Bound states of a waveguide dead end with one lead

← A ·
· B C

A to C are unit squares. The arrow continues its row or column to infinity. With hard walls, bound the eigenvalues λₙ of −∇² below the continuum.

Bounds are rounded outwards (lower ones down, upper ones up). Gaps and binding energies come from the printed numbers.

The lead is 1 wide, so the continuum's edge is π² = 9.869604. Cutting off the lead and separating these pieces, with Neumann conditions on all sides that aren't entirely wall, can only lower any level that lies below the edge:

piece | size | hard on | levels/π²
AB | 1×2 | bottom, top | 0 + (1/2)² = 1/4; too high: 0 + 1 = 1
C | 1×1 | right, bottom, top | too high: (1/2)² + 1 = 5/4

With one value below 1, at most one level lies there. Hard walls around BC give 5/4, too high to show binding.

Cut each lead off. A hard wall at the cut raises the levels. A Robin wall with the coefficient κ = √(t − ε), where t is that lead's threshold, can only lower any level that lies below the energy ε. With ε at the edge, finite elements (Lehmann–Goerisch from below, Ritz from above) bracket the count:

lead kept, in widths | Robin levels ≥ | hard levels ≤ | count | time
0 | 7.733, 11.93 | 9.640, 15.20 | 1 | 0.2 s
1/2 | 8.376, 11.35 | 8.871, 12.86 | 1 | 0.2 s
3/2 | 8.560, 10.55 | 8.611, 11.58 | 1 | 0.3 s

Putting ε at the level gives the lower bound below, and trial tails that decay at the rate κ give the upper one. Binding is the edge minus the upper bound.

n | κ | lower | upper | binding/edge | gap/binding
1 | 1.133 | 8.58470 | 8.58486 | 13.0% | 0.012%

So exactly one level lies below the edge. The maps give the trial probabilities in percent (uncertified).

n = 1, with 14% in the lead:
41  ·
38  7